Bottom of the lowest band, from local energies, in a base-centred monoclinic lattice with space group Cm

A particle in the infinite continuum has H = −∇² + V, where

V = 2.5 C₁ − 1.5 C₂ + C₃
C₁ = cos x cos y
C₂ = cos z
C₃ = sin(x − z) cos y

The coordinates are the phases bᵢ·r of the conventional cell's reciprocal basis, so ∇² = ∂x² + 0.5∂x∂z + 0.75∂y² + 2∂z², with energies in units of ħ²b₁²/2m. Reciprocal vectors G = (h, j, l) have integer entries with h + j even, and |G|² = h² + 0.5hl + 0.75j² + 2l². Bound the least energy E₀, which is measured from V's mean.

Bounds are rounded outwards (lower ones down, upper ones up). Percentages come from the printed numbers.

Term by term V ≥ −(2.5×1 + 1.5×1 + 1×1) = −5, and subdividing the cell proves V ≥ v = −4.43. To improve on E₀ ≥ −4.43, write H = (∇ + ∇S)†·(∇ + ∇S) + ε, with S real and periodic. Here ε = V + ∇²S − |∇S|² is the local energy of exp(−S). The first term is nonnegative and annihilates exp(−S), so min ε ≤ E₀ ≤ max ε (Barta).

Build S from C₁, C₂ and C₃. Each symmetrized wave C below has −∇²C = tC, so its coefficient in ∇Cᵢ·∇Cⱼ is that in CᵢCⱼ times (tᵢ + tⱼ − t)/2.

wave | t | size at most
C₁ | 1.75 | 1
C₂ | 2 | 1
C₃ | 3.25 | 1
C₄ = sin x cos y | 1.75 | 1
C₅ = sin z | 2 | 1
C₆ = cos 2y | 3 | 1
C₇ = cos(x − z) cos y | 3.25 | 1
C₈ = cos 2x | 4 | 1
C₉ = cos(x + z) cos y | 4.25 | 1
C₁₀ = sin(2x − z) | 5 | 1
C₁₁ = cos 2y sin z | 5 | 1
C₁₂ = cos 2x cos 2y | 7 | 1
C₁₃ = sin(2x − z) cos 2y | 8 | 1
C₁₄ = cos 2z | 8 | 1
C₁₅ = sin(x − 2z) cos y | 8.75 | 1
C₁₆ = cos(2x − 2z) | 10 | 1
C₁₇ = cos(2x − 2z) cos 2y | 13 | 1

C₁² = 1/4 + (1/4) C₆ + (1/4) C₈ + (1/4) C₁₂, so |∇C₁|² = 7/16 + (1/16) C₆ − (1/16) C₈ − (7/16) C₁₂
C₁C₂ = (1/2) C₇ + (1/2) C₉, so ∇C₁·∇C₂ = (1/8) C₇ − (1/8) C₉
C₁C₃ = −(1/4) C₅ + (1/4) C₁₀ − (1/4) C₁₁ + (1/4) C₁₃, so ∇C₁·∇C₃ = −(3/8) C₅ − (3/8) C₁₃
C₂² = 1/2 + (1/2) C₁₄, so |∇C₂|² = 1 − C₁₄
C₂C₃ = (1/2) C₄ + (1/2) C₁₅, so ∇C₂·∇C₃ = (7/8) C₄ − (7/8) C₁₅
C₃² = 1/4 + (1/4) C₆ − (1/4) C₁₆ − (1/4) C₁₇, so |∇C₃|² = 13/16 + (7/16) C₆ + (7/16) C₁₆ + (13/16) C₁₇

For S = s₁C₁ + s₂C₂ + s₃C₃, ε has mean −0.4375 s₁² − s₂² − 0.8125 s₃², and its terms include C₁ times 2.5 − 1.75 s₁, C₂ times −1.5 − 2 s₂ and C₃ times 1 − 3.25 s₃.

The coefficients 10/7, −0.75 and 4/13 would make ∇²S cancel V. Tuned for a term-by-term estimate, S = 0.61 C₁ − 0.16 C₂ + 0.3 C₃ gives
ε = −0.26151875 + 1.4325 C₁ − 1.18 C₂ + 0.025 C₃ + 0.084 C₄ + 0.13725 C₅ − 0.06263125 C₆ + 0.0244 C₇ + 0.02325625 C₈ − 0.0244 C₉ + 0.16279375 C₁₂ + 0.13725 C₁₃ + 0.0256 C₁₄ − 0.084 C₁₅ − 0.039375 C₁₆ − 0.073125 C₁₇.
The waves add up to at most 3.516 in size, so E₀ ≥ −3.78.

Tuned for the true minimum, S = 0.82 C₁ − 0.38 C₂ + 0.24 C₃ gives
ε = −0.485375 + 1.065 C₁ − 0.74 C₂ + 0.22 C₃ + 0.1596 C₄ + 0.1476 C₅ − 0.067225 C₆ + 0.0779 C₇ + 0.042025 C₈ − 0.0779 C₉ + 0.294175 C₁₂ + 0.1476 C₁₃ + 0.1444 C₁₄ − 0.1596 C₁₅ − 0.0252 C₁₆ − 0.0468 C₁₇.
At (0, π, 0), ε ≈ −1.95, and subdivision proves −2.02 ≤ ε ≤ 1.9 everywhere.

Since min ε is concave in S, it can be maximized numerically, and then proved by subdivision. The listed waves join S in order of their terms' sizes in the last ε above. The shortfall is measured from the upper end of −1.3394 ≤ E₀ ≤ −1.3393, which Ritz's method and a Schur complement give in 547 fully symmetric functions (the ground state is positive, so it has that symmetry).

waves in S | rounded coefficients of C₁, C₂, C₃ | E₀ ≥ | relative shortfall | time
C₁, C₂ and C₃ | 0.82, −0.38, 0.24 | −2.01 | 50% | 66 ms
+ C₄, C₁₂ | 1.0, −0.45, 0.22 | −1.83 | 37% | 0.1 s
+ C₅, C₁₃, C₁₅ | 1.1, −0.46, 0.25 | −1.77 | 32% | 0.2 s
+ C₆, C₇, C₉, C₁₄, C₁₇ | 1.1, −0.54, 0.27 | −1.53 | 14% | 0.7 s
+ C₈, C₁₀, C₁₁, C₁₆ | 1.1, −0.54, 0.28 | −1.52 | 13% | 1.7 s
+ 17 more from the previous row's ε | 1.1, −0.57, 0.30 | −1.432 | 6.9% | 1.3 s

The dual of the first row minimizes the energy over densities subject only to the uncertainty relation ⟨−∇²⟩ ≥ (49/64) ⟨C₁⟩²/⟨7/16 + (1/16) C₆ − (1/16) C₈ − (7/16) C₁₂⟩ and those for other mixtures of C₁, C₂ and C₃. These means are uncertified:

mean of | relaxed density | ground state
C₁ | −0.57 | −0.53
C₂ | 0.62 | 0.53
C₃ | −0.48 | −0.22
−∇² | 0.83 | 1.0

Second-order perturbation theory gives −2.5²×(1/4)/1.75 − 1.5²×(1/2)/2 − 1²×(1/4)/3.25 ≈ −1.532, which is provably too low, by about 14% of |E₀|.